Three strictly correlated electrons in an exponential cloud

In continuous three-dimensional space, three electrons have a density ρ ∝ exp(−2r). Pairs at distance d repel with w = exp(−d/2)/d. V is the least mean repulsion of any plan, a joint distribution of the 3 positions with density ρ.

Bounds on V are rounded outwards (lower ones down, upper ones up), and percentages come from the printed numbers unless stated otherwise.

A first bound uses only ∫r²ρ = 3·3 = 9. As Σ_{i<j} d² = 3Σ|r_i|² − |Σr_i|², the mean d² of the 3 pairs is at most 1·9 = 9, and since w is falling and convex in d², V is at least 3 times w at that d²: V ≥ 0.223.

Upper bounds. The mean number N(r) within r is 1, 2 at r = 1.02, 1.72. Cut ρ into 1200 thin shells of equal weight, deal them into 400 equally likely configurations, optimize each one's angles and rotate it at random. Placing electrons at N(r) = t, 1 + t, 2 + t for 0 < t < 1 gives V ≤ 0.40698, the zigzag t, 2 − t, 2 + t gives 0.37332, and annealing the deal gives 0.36811 (4 s).

Lower bounds. Suppose w ≥ g = u(r) + u(r′) + Σ_{l≤L} K_l(r, r′) P_l(cos θ) at all radii and mutual angles θ, where each kernel K_l is positive semidefinite. Summed over all pairs and self-pairs, its term is a sum of squared multipole moments, which average at least those of ρ (zero for l > 0). So V ≥ 2∫ρu + ½∬ρρK₀ − ½Σ∫ρK_l(r, r). A semidefinite program finds g in 18 radial splines, and interval arithmetic checks it everywhere, lowering it slightly where needed. Gaps to the best plan are relative to its repulsion:
L | unknowns | V ≥ | gap | time | g at r = r′ = 1.3
0 | 171 | 0.29492 | 20% | 4 s | 0.105
1 | 342 | 0.36752 | 0.16% | 5 s | 0.195 + 0.102 cos θ
2 | 513 | no gain | 0.16% | 7 s | 0.195 + 0.102 cos θ
3 | 684 | no gain | 0.16% | 7 s | 0.195 + 0.102 cos θ
Terms of g under 0.0005 in size are left out.

So 0.36752 ≤ V ≤ 0.36811. What follows is uncertified. In the best plan, multipole fluctuations account for 24% of the unrounded gap (l = 0) and 17% (l = 1). The rest is any other l, w − g on the plan's pairs, and discretization.

The bound's derivative approximates the Kantorovich potential v = δV/δρ; a trap −v would balance the repulsion. The last three columns are averages over the best plan, for an electron at r and for the count within r:
r | N(r) | ρ | v − v(2.9) | outward force | distance to nearest neighbour | count's variance
0.46 | 0.20 | 0.38 | 0.474 | 0.20 | 2.0 | 0.16
0.77 | 0.60 | 0.20 | 0.404 | 0.25 | 1.8 | 0.24
0.96 | 0.91 | 0.14 | 0.357 | 0.25 | 1.8 | 0.27
1.1 | 1.13 | 0.11 | 0.321 | 0.25 | 2.0 | 0.29
1.3 | 1.44 | 0.071 | 0.272 | 0.24 | 2.1 | 0.26
1.6 | 1.86 | 0.039 | 0.202 | 0.22 | 2.0 | 0.50
1.8 | 2.09 | 0.026 | 0.159 | 0.20 | 2.2 | 0.42
2.1 | 2.37 | 0.014 | 0.104 | 0.17 | 2.2 | 0.31
2.9 | 2.79 | 0.0029 | 0 | 0.097 | 3.1 | 0.17

How closely the rounded series for g follow w at r = r′ = 1.3:
θ | w | L = 1
15° | 2.487 | 0.294
30° | 1.061 | 0.283
45° | 0.611 | 0.267
60° | 0.402 | 0.246
75° | 0.286 | 0.221
90° | 0.217 | 0.195
105° | 0.173 | 0.169
120° | 0.144 | 0.144
150° | 0.113 | 0.107
180° | 0.105 | 0.093

Each program's dual is a relaxed pair distribution. In any plan 3 + 2⟨Σ_{i<j} P_l(cos θ)⟩ is a mean square, but these distributions need to keep it nonnegative only for l ≤ L:
l | L = 1 | plan
1 | 0.2 | 0.2
2 | 2.5 | 2.5
3 | 5 | 4
4 | 2.2 | 2.9
5 | 3 | 2.2
6 | 3 | 4

Some of the plan's configurations, as radii and angles from the outermost, with their repulsion before rounding:
2.0 at 0°, 2.0 at 120°, 0.35 at 118°: repulsion 0.359
1.8 at 0°, 1.7 at 114°, 0.55 at 121°: repulsion 0.393
2.6 at 0°, 1.2 at 109°, 0.70 at 101°: repulsion 0.363
3.9 at 0°, 0.96 at 98°, 0.83 at 92°: repulsion 0.292
3.3 at 0°, 0.96 at 100°, 0.87 at 97°: repulsion 0.321